A four-state model of the dipole moment μ_z of benzo[c]thiophene, bounded by hand

Benzo[c]thiophene, C₈H₆S, has the SMILES c1ccc2cscc2c1, whose order numbers its heavy atoms. It is held planar, with these (y, z) in Å and their images under y → −y: C1 (0.72, −1.86), C3 (−1.43, −0.69), C4 (−0.73, 0.56), C5 (−1.23, 1.85), S6 (0, 2.99). Hydrogens lie on the outer bisectors, with C–H = 1.09 Å. Take the Coulomb Hamiltonian Ĥ of 8 of its 10 valence π electrons (62 electrons in all are frozen) in 8 orbitals: π₂² π₃² π₄² π₅² of Hartree–Fock (RHF) in 6-31G, and the 4 virtual π combinations closest to the STO-3G space. A is the dipole moment μ_z, Σqz over all charges q, about the centre of nuclear charge (in D).

Keep only the RHF determinant Φ and the normalized parts π₅² → π₆² of ĤΦ, π₄ → π₆ of AΦ and π₃ π₅ → π₆ π₈ of ĤΦ. In that order, rounding defines a finite model. With rows separated by semicolons, the energy above Φ's, in 0.01 Eh, is
H = [0, 6, 0, 8; 6, 45, 2, −11; 0, 2, 32, 1; 8, −11, 1, 82],
and A = −0.733 + 0.1B, with
B = [0, 0, 74, 0; 0, −27, 0, 0; 74, 0, 5, 0; 0, 0, 0, −13].
Enclose ⟨B⟩ in the lowest eigenvector ψ of H, whose eigenvalue is E₀. Bounds are rounded outwards.

The bounds on s² and 2sΔ, and the second proof's energy U, are rounded up before they are used. Widths and the percentage come from the printed numbers.

Without its first row and column, H has Gershgorin discs that start at 45 − 2 − 11 = 32, 32 − 2 − 1 = 29 and 82 − 11 − 1 = 70. By interlacing, its second eigenvalue is at least β = 29. The discs of B give −74 ≤ B ≤ 79. A trial vector with mean energy U and variance σ² is within an angle of ψ whose sine s obeys s² ≤ σ²/(σ² + (β − U)²). If B has mean b and variance Δ² in it, splitting ψ along and across it gives b − 2sΔ − s²(b + 74) ≤ ⟨B⟩ ≤ b + 2sΔ + s²(79 − b).

Φ itself has U = b = 0, σ² = 6² + 8² = 100 and Δ² = 74² = 5476. So s² ≤ 100/(100 + 29²) ≈ 0.107, 2sΔ ≤ 48.5, and ⟨B⟩ lies in [−57, 57].

First-order perturbation theory gives (1, −6/45, 0/32, −8/82), and 20 times that rounds to v = (20, −3, 0, −2). Then v·v = 413, Hv = (−34, 7, −8, 29) and Bv = (0, 81, 1480, 26), so U = −759/413 ≈ −1.83777, σ² = 2110/413 − U² ≈ 1.7316, b = −295/413 ≈ −0.714 and Δ² = 2197637/413 − b² ≈ 5321. So s² ≤ 1.7316/(1.7316 + 30.838²) ≈ 0.00182, 2sΔ ≤ 6.23, and ⟨B⟩ lies in [−8, 6].

Correcting each entry but the first by its residual over H_ii − U gives (20, −3 − 1.5/46.8, 8/33.8, −2 − 25.3/83.8), and 5 times that rounds to v = (100, −15, 1, −12). Then v·v = 10370, Hv = (−186, 59, −10, −18) and Bv = (74, 405, 7405, 156), so U = −19279/10370 ≈ −1.859113, σ² = 38501/10370 − U² ≈ 0.25643, b = 6858/10370 ≈ 0.661 and Δ² = 55027862/10370 − b² ≈ 5306. So s² ≤ 0.25643/(0.25643 + 30.859²) ≈ 0.000270, 2sΔ ≤ 2.40, and ⟨B⟩ lies in [−1.8, 3.1].

A second proof needs no gap. If H + λB − L is positive, its mean in ψ gives λ⟨B⟩ ≥ L − E₀ ≥ L − U, with U = −1.8591 from the last v. Each L is just under the lowest eigenvalue of H + λB, found numerically, at the best of 12 round λ of each sign. For λ = 0.005 and L = −1.8616 that matrix is [1.8616, 6, 0.37, 8; 6, 46.7266, 2, −11; 0.37, 2, 33.8866, 1; 8, −11, 1, 83.7966]. Eliminating from the last row up, exactly but shown rounded, leaves [1.09785, 7.05016, 0.27453; 7.05016, 45.28263, 2.13127; 0.27453, 2.13127, 33.87467], then [1.09562, 7.03289; 7.03289, 45.14854], and finally 1.09562 − 7.03289²/45.14854 ≈ 9×10⁻⁵. All pivots are positive, so ⟨B⟩ ≥ (−1.8616 + 1.8591)/0.005 = −0.5.

For λ = −0.005 and L = −1.8716 that matrix is [1.8716, 6, −0.37, 8; 6, 47.0066, 2, −11; −0.37, 2, 33.8466, 1; 8, −11, 1, 83.9366]. Eliminating from the last row up, exactly but shown rounded, leaves [1.10912, 7.04841, −0.46531; 7.04841, 45.56504, 2.13105; −0.46531, 2.13105, 33.83469], then [1.10272, 7.07772; 7.07772, 45.43081], and finally 1.10272 − 7.07772²/45.43081 ≈ 8×10⁻⁵. All pivots are positive, so ⟨B⟩ ≤ (−1.8716 + 1.8591)/(−0.005) = 2.5.

The second proof's interval is 1.6 times narrower than the first proof's best. Together they put ⟨B⟩ in [−0.5, 2.5], and this model's ⟨A⟩ in [−0.783, −0.483] D. Diagonalization (uncertified) gives E₀ = −1.8626, a second eigenvalue of 31.6 against β = 29, and ⟨B⟩ = 1.001, of whose size the width is 300%. With all ¹A₁ states of these orbitals, ⟨A⟩ would be −0.84; the bounds cover neither the truncation nor the rounding.